Rydberg blockade on an 18-site patch of the Lieb lattice, at detuning Δ = 3

18 atoms sit on a square grid of spacing 1 (dots are empty):
  .  .  1  .  .
  .  .  2  .  3
  4  5  6  7  8
  9  . 10  .  .
 11 12 13 14 15
  .  . 16  . 17
  .  . 18  .  .
A radius of 1.6 blockades 30 pairs. No such pair may be doubly excited. In units of half the Rabi frequency, H = −Σ σˣᵢ − Δk on the allowed configurations, where k counts excited atoms and Δ = 3. Bound the lowest energy E₀.

Bounds, including those on Hψ/ψ, ⟨k⟩ and the cliques' levels, are rounded outwards (lower ones down, upper ones up). Widths come from the printed bounds.

Keeping the blockade only inside the cliques {1,2}, {3,7,8}, {4}, {5,6,10}, {9,11,12}, {13,14,16}, {15,17}, {18} enlarges the space, which can only lower the energy. Each clique is then a superatom whose drive grows as √size, with lowest level −(3 + √(9 + 4×3))/2 > −3.792, −(3 + √(9 + 4×2))/2 > −3.562 and −(3 + √(9 + 4×1))/2 > −3.303, so E₀ ≥ −4×3.792 − 2×3.562 − 2×3.303 = −28.898.

Off-diagonal elements are ≤ 0, so E₀ ≥ min Hψ/ψ for any ψ > 0 (Barta). The N(k) configurations with k excitations leave at most F(k) atoms free to be excited. Take ψ = 1.56ᵏ. Then Hψ/ψ (last column) is lowest for an excited set that leaves the most free:
k | N | such a set | its free atoms | F | −k/1.56 − 3k − 1.56F ≥
0 | 1 | {} | {1…18} | 18 | −28.08
1 | 18 | {1} | {3…18} | 16 | −28.61
2 | 123 | {1,18} | {3…15,17} | 14 | −29.13
3 | 415 | {1,3,18} | {4,5,6,9…15,17} | 11 | −28.09
4 | 748 | {1,4,11,18} | {3,6,7,8,10,13,14,15,17} | 9 | −28.61
5 | 724 | {1,3,4,6,11} | {13…18} | 6 | −27.57
6 | 353 | {1,3,4,6,11,18} | {13,14,15,17} | 4 | −28.09
7 | 72 | {1,3,4,6,11,13,18} | {15,17} | 2 | −28.61
8 | 4 | {1,3,4,6,11,13,15,18} | {} | 0 | −29.13
So this ψ gives E₀ ≥ −29.13. From above, ψ = 5ᵏ weights the rows by N×25ᵏ, mostly k = 6 (7.5%), k = 7 (38.4%) and k = 8 (53.4%). The unrounded weights give ⟨k⟩ ≥ 7.445, so E₀ ≤ −(3 + 2/5)⟨k⟩ ≤ −25.31.

Now let ψ be any function of k. Barta gives E₀ ≥ −28.53 if every ratio r(k) = ψ(k+1)/ψ(k) has F(k)r(k) ≤ 28.53 − 3k − k/r(k−1). Rounding each down:
  r(0) = 28.53/18 → 1.585
  r(1) = (28.53 − 3 − 1/1.585)/16 → 1.556
  r(2) = (28.53 − 6 − 2/1.556)/14 → 1.517
  r(3) = (28.53 − 9 − 3/1.517)/11 → 1.595
  r(4) = (28.53 − 12 − 4/1.595)/9 → 1.558
  r(5) = (28.53 − 15 − 5/1.558)/6 → 1.72
  r(6) = (28.53 − 18 − 6/1.72)/4 → 1.76
  r(7) = (28.53 − 21 − 7/1.76)/2 → 1.776
and finally 28.53 − 24 − 8/1.776 ≈ 0.025 ≥ 0. This is a tridiagonal eigenproblem with squared off-diagonals (k+1)F(k) = 18, 32, 42, 44, 45, 36, 28, 16. Rayleigh's upper bound replaces F(k) by its mean (k+1)N(k+1)/N(k), giving 18, 2²×123/18 ≈ 27.3, 3²×415/123 ≈ 30.4, 4²×748/415 ≈ 28.8, 5²×724/748 ≈ 24.2, 6²×353/724 ≈ 17.6, 7²×72/353 ≈ 9.99, 8²×4/72 ≈ 3.56.

Or each excited atom brings its own factor:
atoms | neighbours | factor | true occupation ≈
1, 18 | 1: {2} | 2.7 | 0.91
3, 8, 15, 17 | 3: {7,8} | 1.78 | 0.43
4, 11 | 4: {5,9} | 2.76 | 0.91
2, 16 | 2: {1,5,6,7} | 0.67 | 0.001
6, 13 | 6: {2,5,7,10} | 2.6 | 0.91
9 | 9: {4,5,11,12} | 0.27 | 0.001
5, 12 | 5: {2,4,6,9,10} | 0.47 | 0.001
7, 14 | 7: {2,3,6,8,10} | 0.46 | 0.001
10 | 10: {5,6,7,12,13,14} | 0.66 | 0.001
Of the 2458 configurations, none is worse than the first of these three:
  {1,18} excited, {3…15,17} free: −6 − 2/2.7 − 4×1.78 − 2×2.76 − 2×0.47 − 2×2.6 − 2×0.46 − 0.27 − 0.66 ≥ −27.371
  {1} excited, {3…18} free: −3 − 1/2.7 − 4×1.78 − 2×2.76 − 2×0.47 − 2×2.6 − 2×0.46 − 0.27 − 0.66 − 0.67 − 2.7 ≥ −27.371
  none excited, all free: −2×2.7 − 2×0.67 − 4×1.78 − 2×2.76 − 2×0.47 − 2×2.6 − 2×0.46 − 0.27 − 0.66 ≥ −27.370
So E₀ ≥ −27.371, against −29.13 with one factor.

Barta's and Rayleigh's bounds, each optimized separately, with parameters counted after symmetry and widths relative to the 2.9588 that driving provably gains below −24:
  ψ(k), from the two tridiagonal eigenvalues (8 parameters): [−28.5216, −25.4097], 105%
  a factor per excited atom (9 parameters): [−27.3585, −26.9582], 14%
  × a function of k (16 parameters, 0.1 s): [−27.0974, −26.9583], 4.7%
  × a factor per free atom (22 parameters, 0.3 s): [−26.9642, −26.9588], 0.18%
  × pair factors at distance 2 in the blockade graph (42 parameters, 1 s): [−26.9617, −26.9588], 0.098%
  eigenvector (all 2458 configurations): [−26.9589, −26.9588]

Eigenvectors also give E₀ ≥ −25.1725 at Δ = 2.75 and −28.7708 at 3.25. By concavity in Δ, the ground state's ⟨k⟩ lies between 4(26.9588 − 25.1725) = 7.1452 and 4(28.7708 − 26.9588) = 7.248. So a measurement finds one of the 4 maximum independent sets with probability ≥ ⟨k⟩ − 7 ≥ 0.1452 (numerically 0.43).